Ground-state energy of a 3:1 mixture of point ions with Z = 1 and 8 in 2 dimensions

Classical point ions of the species P and Q, with charges Z = 1 and 8, fill a plane in the proportions 3:1. The pair energy is Z_i Z_j/r. A rigid background of charge density −1 neutralizes them, so a formula unit takes the area 11. Bound E₀, the infimum of the energy per formula unit P₃Q over all periodic arrangements, with any cell.

Bounds are rounded outwards (lower ones down, upper ones up). Gaps and other differences come from the printed bounds.

Write 1/r = ∫ exp(−τr²) dτ/√(πτ). Each Gaussian is nonnegative and so is its transform, so it contributes at least the larger of 0 and ½[11π/τ − 67], from the mean density and ΣZ² = 67, before the background removes the first term. They cross at τ = (11/67)π. Integrating gives Onsager's smearing bound, E₀ ≥ −2 × 67 × √(11/67) ≥ −54.30.

Neutral crystals can coexist as thick slabs, and their energies add. The table gives Ewald energies per particle. It has the pure crystals and the best compounds tried (overall or for this composition), whose free parameters are tuned within a range.
formula | structure type | if unmixed | change | value, at most
P | triangular | – | – | −1.96051
Q | triangular | – | – | −44.36140
PQ | checkerboard | −23.16096 | −0.12 | −23.28049
PQ₂ | snub square | −30.22777 | −0.082 | −30.30961
P₂Q | double rows (b/a = 2.2) | −16.09414 | −0.13 | −16.22034
P₂Q | centred honeycomb | −16.09414 | −0.12 | −16.21114
P₃Q | centred kagome | −12.56073 | −0.00052 | −12.56125
P₄Q | squares in squares | −10.44069 | −0.11 | −10.55333
P₆Q | triangles in triangles | −8.01778 | −0.11 | −8.13177
The lowest combination with the right composition is (3/4) P₂Q + (1/4) P₆Q, with E ≤ −50.7263. Here P₂Q is c2mm with a = 3.019 and b/a = 2.195, P at (0, 0.294), Q at (0, 0). Here P₆Q is p6mm with a = 4.021, Q at (0, 0), P at (0.425, 0.85).

More generally, replace each pair energy by a smooth h_ij(r) that is no larger. If the matrix of Fourier transforms ĥ_ij(k) is positive semidefinite, the sum of h over all pairs and self-pairs is a sum of squares over k, so keeping k = 0 alone gives E₀ ≥ [Σ n_i n_j ∫(h_ij − v_ij)/11 − Σ n_i h_ii(0)]/2, where n = 3, 1 and v_ij is the true pair energy. A semidefinite program takes h_ij as a Gaussian-smoothed pair energy plus a polynomial in r² times a Gaussian, and interval arithmetic verifies it. Its dual is the relaxed optimum, a set of neighbour shells (uncertified, and counted only above 0.02 neighbours) that no crystal need have. The table has the nearest shell of each kind of pair. Gaps are relative to the size of the upper bound.
method | P around P | Q around P | Q around Q | lower bound | gap | seconds (per Gaussian width)
Gaussians | – | – | – | −54.30 | 7.0% | –
degree 3 | 2.35 at 1.39 | 6.28 at 2.26 | – | −50.943 | 0.43% | 0.6
degree 7 | 1.72 at 1.21 | 2.95 at 2.06 | 2.42 at 3.18 | −50.8254 | 0.20% | 0.7
degree 15 | 1.87 at 1.23 | 2.8 at 2.04 | 1.6 at 3.09 | −50.8114 | 0.17% | 1.5
degree 25 | 1.87 at 1.23 | 2.8 at 2.04 | 1.56 at 3.08 | −50.8109 | 0.17% | 2.7
So −50.8109 ≤ E₀ ≤ −50.7263. For comparison, P₂Q has 2 P around P at 1.62, 1 Q around P at 1.95 and 2 Q around Q at 3.02; P₆Q has 1 P around P at 1.04, 2 Q around P at 2.08 and 6 Q around Q at 4.02.

Do the species mix? For one species with Z = 1 at density 1, the same method proves an energy ε of at least −1.9605158 per particle. By scaling, a fully separated state, whatever its crystals, has E ≥ Σ n Z^(3/2) ε ≥ −50.2430, and the pure crystals above give E ≤ −50.2429. The combination above is lower, so mixing saves between 0.4833 and 0.568 per formula unit.